Classical Heisenberg spins on the chain, with J₁, J₂, J₄, J₅ and J₆

The infinite chain has a site at every integer x, and R is the distance between two sites. Each site has a classical unit vector S in three dimensions, and H = Σ J Sᵢ·Sⱼ, counting each pair once, with couplings labelled by symmetry class.

class | R² | example | pairs per site
1 | 1 | 0 to 1 | 1
2 | 4 | 0 to 2 | 1
4 | 16 | −3 to 1 | 1
5 | 25 | −4 to 1 | 1
6 | 36 | −4 to 2 | 1

Bound the ground-state energy per site, E₀, for (J₁, J₂, J₄, J₅, J₆) = (−12, 4, −1, 1, −1), (4, −3, −2, 4, 3), (4, 1, −1, 1, 1) and (−3, 1, 1, −1, 1).

Decimal bounds are rounded outwards (lower ones down, upper ones up). Gaps come from the printed bounds.

The Luttinger–Tisza method relaxes |S| = 1 on every site to ⟨|S|²⟩ = 1 on average. The energy is then a quadratic form in Fourier modes, so E₀ ≥ min λ(k), where λ is Λ = ½ Σ J e^(ik·r), summed over the separations r. Here k·r = ux.
Λ = J₁ cos u + J₂ cos 2u + J₄ cos 4u + J₅ cos 5u + J₆ cos 6u

Symmetric points of the zone give:
k₁ = 0°: J₁ + J₂ + J₄ + J₅ + J₆
k₂ = 180°: J₂ + J₄ + J₆ − J₁ − J₅

For (−12, 4, −1, 1, −1), in terms of each class's mean C = ⟨Sᵢ·Sⱼ⟩, the energy per site is E = −12C₁ + 4C₂ − C₄ + C₅ − C₆ ≥ −19. A squared sum of the spins a, b, c, … of a cluster is never negative, and averaging it over the cluster's symmetry images constrains these means. Brackets give the classes of its pairs. Elaborate squares can do better than simple ones, but are listed only where they match the best bound from λ.
On the straight row a at −5, b at 0, c at 1 [bc in class 1; ab in 5; ac in 6], ⟨|a + b − 2c|²⟩ = 6 − 4C₁ + 2C₅ − 4C₆, so L₁ = 3 − 2C₁ + C₅ − 2C₆ ≥ 0.
On the straight row a at 0, b at 1, c at 2 [ab, bc in 1; ac in 2], ⟨|2b − a − c|²⟩ = 6 − 8C₁ + 2C₂, so L₂ = 3 − 4C₁ + C₂ ≥ 0.
On the straight row a at −1, b at 0, c at 1, d at 2 [ab, bc, cd in 1; ac, bd in 2; ad in a further class 3, with R² = 9], ⟨|2b + d − a − 2c|²⟩ = 10 − 16C₁ + 8C₂ − 2C₃, so 5 − 8C₁ + 4C₂ − C₃ ≥ 0. On the straight row a at −2, b at −1, c at 0, d at 2, e at 3, f at 4 [ab, bc, de, ef in 1; ac, cd, df in 2; bd, ce in 3; ad, be, cf in 4; ae, bf in 5; af in 6], ⟨|b + d + f − a − c − e|²⟩ = 6 − 8C₁ + 2C₂ − 6C₄ + 4C₅ − 2C₆ + 4C₃, so 3 − 4C₁ + C₂ − 3C₄ + 2C₅ − C₆ + 2C₃ ≥ 0. Adding these two with weights 2 and 1 cancels C₃ and leaves L₃ = 13 − 20C₁ + 9C₂ − 3C₄ + 2C₅ − C₆ ≥ 0. So E + 9 = (1/3)L₁ + L₂ + (1/3)L₃ + (2/3)(1 − C₁) ≥ 0.
In floating point, λ = −9, 13 at the symmetric points. The least found is −9, at k₁.
Collinear spins at azimuth k·r on the site at r, with k = 0°, all at polar angle 90° (as whenever none is given), have C = (1, 1, 1, 1, 1) and E = −9. So E₀ = −9. Relative to the size of the upper bound, the gaps were 111% (bonds) and 0 (squares).

For (4, −3, −2, 4, 3), E = 4C₁ − 3C₂ − 2C₄ + 4C₅ + 3C₆ ≥ −16.
On the straight row −4, 0, 2 [bc in 2; ab in 4; ac in 6], ⟨|2b − a − c|²⟩ = 6 − 4C₂ − 4C₄ + 2C₆, so L₄ = 3 − 2C₂ − 2C₄ + C₆ ≥ 0.
On the sites of L₁, ⟨|a + 2b + c|²⟩ = 6 + 4C₁ + 4C₅ + 2C₆, so L₅ = 3 + 2C₁ + 2C₅ + C₆ ≥ 0. So E + 10 = L₄ + 2L₅ + (1 − C₂) ≥ 0.
Here λ = 6, −10 at the symmetric points. The least found is −10, at k₂.
Collinear spins with k = 180° have C = (−1, 1, 1, −1, 1) and E = −10. So E₀ = −10. The gaps were 60% (bonds) and 0 (squares). The lower bound used only ⟨|S|²⟩ = 1, so it holds for every mode. The uniform mode has eigenvalue 6, so at magnetization M, E ≥ −10 + 16M², and a field h ≥ 32, which adds −hM, saturates the spins.

For (4, 1, −1, 1, 1), E = 4C₁ + C₂ − C₄ + C₅ + C₆ ≥ −8.
On the straight row a at −4, b at −3, c at 1, d at 2 [ab, cd in 1; bc in 4; ac, bd in 5; ad in 6], ⟨|a + b + c + d|²⟩ = 4 + 4C₁ + 2C₄ + 4C₅ + 2C₆, so L₆ = 2 + 2C₁ + C₄ + 2C₅ + C₆ ≥ 0.
On the straight row a at −4, b at 0, c at 1, d at 2 [bc, cd in 1; bd in 2; ab in 4; ac in 5; ad in 6], ⟨|3a − b + 3c + d|²⟩ = 20 − 2C₂ − 6C₄ + 18C₅ + 6C₆, so L₇ = 10 − C₂ − 3C₄ + 9C₅ + 3C₆ ≥ 0.
On the straight row a at −2, b at 0, c at 1, d at 2, e at 3 [bc, cd, de in 1; ab, bd, ce in 2; ac, be in 3; ad in 4; ae in 5], ⟨|2b + 2c + 2d + e − a|²⟩ = 14 + 20C₁ + 8C₂ − 4C₄ − 2C₅, so L₈ = 7 + 10C₁ + 4C₂ − 2C₄ − C₅ ≥ 0.
On the straight row a at −2, b at −1, c at 0, d at 2, e at 3, f at 4 [ab, bc, de, ef in 1; ac, cd, df in 2; bd, ce in 3; ad, be, cf in 4; ae, bf in 5; af in 6], ⟨|2a + b − c − d + e + 2f|²⟩ = 12 + 4C₁ − 6C₂ − 6C₄ + 8C₅ + 8C₆ − 4C₃, so 6 + 2C₁ − 3C₂ − 3C₄ + 4C₅ + 4C₆ − 2C₃ ≥ 0. On the straight row a at −2, b at −1, c at 0, d at 3, e at 4, f at 5 [ab, bc, de, ef in 1; ac, df in 2; cd in 3; bd, ce in 4; ad, be, cf in 5; ae, bf in 6; af in a further class 7, with R² = 49], ⟨|2a + 3b + c + d + 3e + 2f|²⟩ = 28 + 36C₁ + 8C₂ + 12C₄ + 26C₅ + 24C₆ + 2C₃ + 8C₇, so 14 + 18C₁ + 4C₂ + 6C₄ + 13C₅ + 12C₆ + C₃ + 4C₇ ≥ 0. On the straight row a at −3, b at −1, c at 0, d at 1, e at 2, f at 3, g at 4 [bc, cd, de, ef, fg in 1; ab, bd, ce, df, eg in 2; ac, be, cf, dg in 3; ad, bf, cg in 4; ae, bg in 5; af in 6; ag in 7], ⟨|2a − b + c − d + e + f − g|²⟩ = 10 − 6C₁ − 4C₂ − 8C₄ + 6C₅ + 4C₆ + 6C₃ − 4C₇, so 5 − 3C₁ − 2C₂ − 4C₄ + 3C₅ + 2C₆ + 3C₃ − 2C₇ ≥ 0. Adding these three with weights 7, 2 and 4 cancels C₃ and C₇ and leaves L₉ = 90 + 38C₁ − 21C₂ − 25C₄ + 66C₅ + 60C₆ ≥ 0. So E + 4 = (8/95)L₆ + (7/285)L₇ + (94/285)L₈ + (4/285)L₉ + (4/285)(1 + C₅) ≥ 0.
Here λ = 6, −4 at the symmetric points. The least found is −4, at k₂.
Collinear spins with k = 180° have C = (−1, 1, 1, −1, 1) and E = −4. So E₀ = −4. The gaps were 100% (bonds) and 0 (squares).

For (−3, 1, 1, −1, 1), E = −3C₁ + C₂ + C₄ − C₅ + C₆ ≥ −7.
On the sites of L₁, ⟨|a − b + 2c|²⟩ = 6 − 4C₁ − 2C₅ + 4C₆, so L₁₀ = 3 − 2C₁ − C₅ + 2C₆ ≥ 0.
On the straight row −2, 0, 2 [ab, bc in 2; ac in 4], L₁₁ = ⟨|a − b + c|²⟩ = 3 − 4C₂ + 2C₄ ≥ 0.
On the sites of L₆, ⟨|b + c − a − d|²⟩ = 4 − 4C₁ + 2C₄ − 4C₅ + 2C₆, so L₁₂ = 2 − 2C₁ + C₄ − 2C₅ + C₆ ≥ 0.
On the sites of L₇, ⟨|a + b − c + d|²⟩ = 4 − 4C₁ + 2C₂ + 2C₄ − 2C₅ + 2C₆, so L₁₃ = 2 − 2C₁ + C₂ + C₄ − C₅ + C₆ ≥ 0. So E + 75/26 = (7/26)L₂ + (1/26)L₁₀ + (1/26)L₁₁ + (1/26)L₁₂ + (23/26)L₁₃ ≥ 0.
Here λ = −1, 7 at the symmetric points. Along k = q, with t = cos q, λ = 32t⁶ − 16t⁵ − 40t⁴ + 20t³ + 12t² − 8t − 1, which is least at t = 0.8382. The least found is −2.7635, at k = 33°. A grid of N steps along each reciprocal period misses at most B(2π/N)²/8, where B sums bounds on Λ's second derivatives in those phases. With B = 84, the grids N = 8, 64, 8192 (refined only where needed, in interval arithmetic) have the least λ = −2.4142, −2.7619, −2.7635, and so prove E₀ ≥ −8.9, −2.864, −2.7636.
Coplanar spins with k = 33° have C = (0.83867, 0.40674, −0.66913, −0.96593, −0.95106) and E ≤ −2.7635. So −2.7636 ≤ E₀ ≤ −2.7635. The gaps were 153% (bonds), 4.4% (squares) and 0.0036% (Luttinger–Tisza, all from the grid and rounding).